Four spins coupled to three boson modes

X and Z are Pauli matrices, a string is a product of them, and a₁, a₂ and a₃ annihilate bosons. Enclose the lowest eigenvalue E₀ of
  (a) H = −2X₁ − 2X₂ − X₃ − 3X₄ + 2a₁†a₁ + (a₁ + a₁†)(2Z₁ + Z₂ + Z₃ + Z₄) + 4a₂†a₂ + (a₂ + a₂†)(−Z₂ + Z₄) + 2a₃†a₃ + (a₃ + a₃†)(−Z₃ + Z₄)
  (b) H = −2X₁ − 4X₂ − X₃ − 2X₄ + a₁†a₁ + (a₁ + a₁†)(2Z₁ + Z₂ + Z₃ + 2Z₄) + a₂†a₂ + (a₂ + a₂†)(Z₂ + Z₄) + a₃†a₃ + (a₃ + a₃†)(−Z₃ − Z₄)
  (c) H = −X₁ − 3X₂ − 4X₃ − 4X₄ + a₁†a₁ + (a₁ + a₁†)(2Z₁ + Z₂ + 2Z₃ + Z₄) + 2a₂†a₂ + (a₂ + a₂†)(2Z₂ − Z₄) + a₃†a₃ + (a₃ + a₃†)(−Z₃ − Z₄)

Bounds are rounded outwards (lower ones down, upper ones up). Percentages come from the rounded numbers as printed.

(a) A mode of frequency ω that couples to a spin operator Q has ωa†a + (a + a†)Q = ω(a + Q/ω)†(a + Q/ω) − Q²/ω. The first term is nonnegative, and is dropped. Here Q²/ω is
  (2Z₁ + Z₂ + Z₃ + Z₄)²/2 = 7/2 + 2Z₁Z₂ + 2Z₁Z₃ + 2Z₁Z₄ + Z₂Z₃ + Z₂Z₄ + Z₃Z₄, for a₁
  (−Z₂ + Z₄)²/4 = 1/2 − (1/2)Z₂Z₄, for a₂
  (−Z₃ + Z₄)²/2 = 1 − Z₃Z₄, for a₃
so H ≥ −5 + K, with K = −2X₁ − 2X₂ − X₃ − 3X₄ − 2Z₁Z₂ − 2Z₁Z₃ − 2Z₁Z₄ − Z₂Z₃ − (1/2)Z₂Z₄. On any set of mutually anticommuting strings P, Σ⟨P⟩² ≤ 1, because the operator Σ⟨P⟩P has the mean Σ⟨P⟩² and squares to that same number. These inequalities can be added with weights. The weighted sets
  2 × {X₁, Z₁Z₂}
  2 × {X₂, Z₁Z₂}
  2 × {X₁, Z₁Z₃}
  2 × {X₃, Z₁Z₃}
  2 × {X₂, Z₂Z₃}
  4 × {X₄, Z₁Z₄}
  1 × {X₄, Z₂Z₄}
add up to 4⟨X₁⟩² + 4⟨X₂⟩² + 2⟨X₃⟩² + 5⟨X₄⟩² + 4⟨Z₁Z₂⟩² + 4⟨Z₁Z₃⟩² + 4⟨Z₁Z₄⟩² + 2⟨Z₂Z₃⟩² + ⟨Z₂Z₄⟩² ≤ 15. By Cauchy–Schwarz, with each squared coupling divided by its coefficient in that sum,
  ⟨K⟩² ≤ 15·(4/4 + 4/4 + 1/2 + 9/5 + 4/4 + 4/4 + 4/4 + 1/2 + (1/4)/1) = 483/4,
so E₀ ≥ −5 − √483/2 ≥ −15.9887.

For an upper bound, give the spins (⟨Z⟩, ⟨X⟩) = (−0.96, 0.28), (−0.96, 0.28), (−0.96, 0.28), (−0.8, 0.6), so that ⟨Q⟩ is −4.64 for a₁, 0.16 for a₂ and 0.16 for a₃. A coherent state with a = −⟨Q⟩/ω adds −⟨Q⟩²/ω, and ⟨H⟩ = −2·0.28 − 2·0.28 − 0.28 − 3·0.6 − 0.5·21.5296 − 0.25·0.0256 − 0.5·0.0256 = −13.984.

Hence −15.9887 ≤ E₀ ≤ −13.984, a gap of 14% of the trial energy's depth below the mean over all spin states with no bosons (at 0).

(b) Here Q²/ω is
  (2Z₁ + Z₂ + Z₃ + 2Z₄)²/1 = 10 + 4Z₁Z₂ + 4Z₁Z₃ + 8Z₁Z₄ + 2Z₂Z₃ + 4Z₂Z₄ + 4Z₃Z₄, for a₁
  (Z₂ + Z₄)²/1 = 2 + 2Z₂Z₄, for a₂
  (−Z₃ − Z₄)²/1 = 2 + 2Z₃Z₄, for a₃
so H ≥ −14 + K, with K = −2X₁ − 4X₂ − X₃ − 2X₄ − 4Z₁Z₂ − 4Z₁Z₃ − 8Z₁Z₄ − 2Z₂Z₃ − 6Z₂Z₄ − 6Z₃Z₄. The weighted sets
  2 × {X₂, Z₁Z₂}
  2 × {X₁, Z₁Z₃}
  1 × {X₂, Z₂Z₃}
  2 × {X₁, Z₁Z₄}
  2 × {X₄, Z₁Z₄}
  3 × {X₂, Z₂Z₄}
  2 × {X₃, Z₃Z₄}
  1 × {X₄, Z₃Z₄}
add up to 4⟨X₁⟩² + 6⟨X₂⟩² + 2⟨X₃⟩² + 3⟨X₄⟩² + 2⟨Z₁Z₂⟩² + 2⟨Z₁Z₃⟩² + 4⟨Z₁Z₄⟩² + ⟨Z₂Z₃⟩² + 3⟨Z₂Z₄⟩² + 3⟨Z₃Z₄⟩² ≤ 15. By Cauchy–Schwarz,
  ⟨K⟩² ≤ 15·(4/4 + 16/6 + 1/2 + 4/3 + 16/2 + 16/2 + 64/4 + 4 + 36/3 + 36/3) = 1965/2,
so E₀ ≥ −14 − √3930/2 ≥ −45.3449.

For an upper bound, give the spins (⟨Z⟩, ⟨X⟩) = (−1, 0), (−0.96, 0.28), (−1, 0), (−1, 0), so that ⟨Q⟩ is −5.96 for a₁, −1.96 for a₂ and 2 for a₃. Then ⟨H⟩ = −4·0.28 − 35.5216 − 3.8416 − 4 = −44.4832.

Hence −45.3449 ≤ E₀ ≤ −44.4832, a gap of 1.9% of the trial energy's depth below the mean over all spin states with no bosons (at 0).

(c) Here Q²/ω is
  (2Z₁ + Z₂ + 2Z₃ + Z₄)²/1 = 10 + 4Z₁Z₂ + 8Z₁Z₃ + 4Z₁Z₄ + 4Z₂Z₃ + 2Z₂Z₄ + 4Z₃Z₄, for a₁
  (2Z₂ − Z₄)²/2 = 5/2 − 2Z₂Z₄, for a₂
  (−Z₃ − Z₄)²/1 = 2 + 2Z₃Z₄, for a₃
so H ≥ −29/2 + K, with K = −X₁ − 3X₂ − 4X₃ − 4X₄ − 4Z₁Z₂ − 8Z₁Z₃ − 4Z₁Z₄ − 4Z₂Z₃ − 6Z₃Z₄. The weighted sets
  1 × {X₁, Z₁Z₂}
  1 × {X₂, Z₁Z₂}
  4 × {X₃, Z₁Z₃}
  2 × {X₂, Z₂Z₃}
  2 × {X₄, Z₁Z₄}
  1 × {X₃, Z₃Z₄}
  2 × {X₄, Z₃Z₄}
add up to ⟨X₁⟩² + 3⟨X₂⟩² + 5⟨X₃⟩² + 4⟨X₄⟩² + 2⟨Z₁Z₂⟩² + 4⟨Z₁Z₃⟩² + 2⟨Z₁Z₄⟩² + 2⟨Z₂Z₃⟩² + 3⟨Z₃Z₄⟩² ≤ 13. By Cauchy–Schwarz,
  ⟨K⟩² ≤ 13·(1 + 9/3 + 16/5 + 16/4 + 16/2 + 64/4 + 16/2 + 16/2 + 36/3) = 4108/5,
so E₀ ≥ −43.1636.

For an upper bound, give the spins (⟨Z⟩, ⟨X⟩) = (−1, 0), (−0.96, 0.28), (−0.96, 0.28), (−0.96, 0.28), so that ⟨Q⟩ is −5.84 for a₁, −0.96 for a₂ and 1.92 for a₃. Then ⟨H⟩ = −3·0.28 − 4·0.28 − 4·0.28 − 34.1056 − 0.5·0.9216 − 3.6864 = −41.3328.

Hence −43.1636 ≤ E₀ ≤ −41.3328, a gap of 4.4% of the trial energy's depth below the mean over all spin states with no bosons (at 0).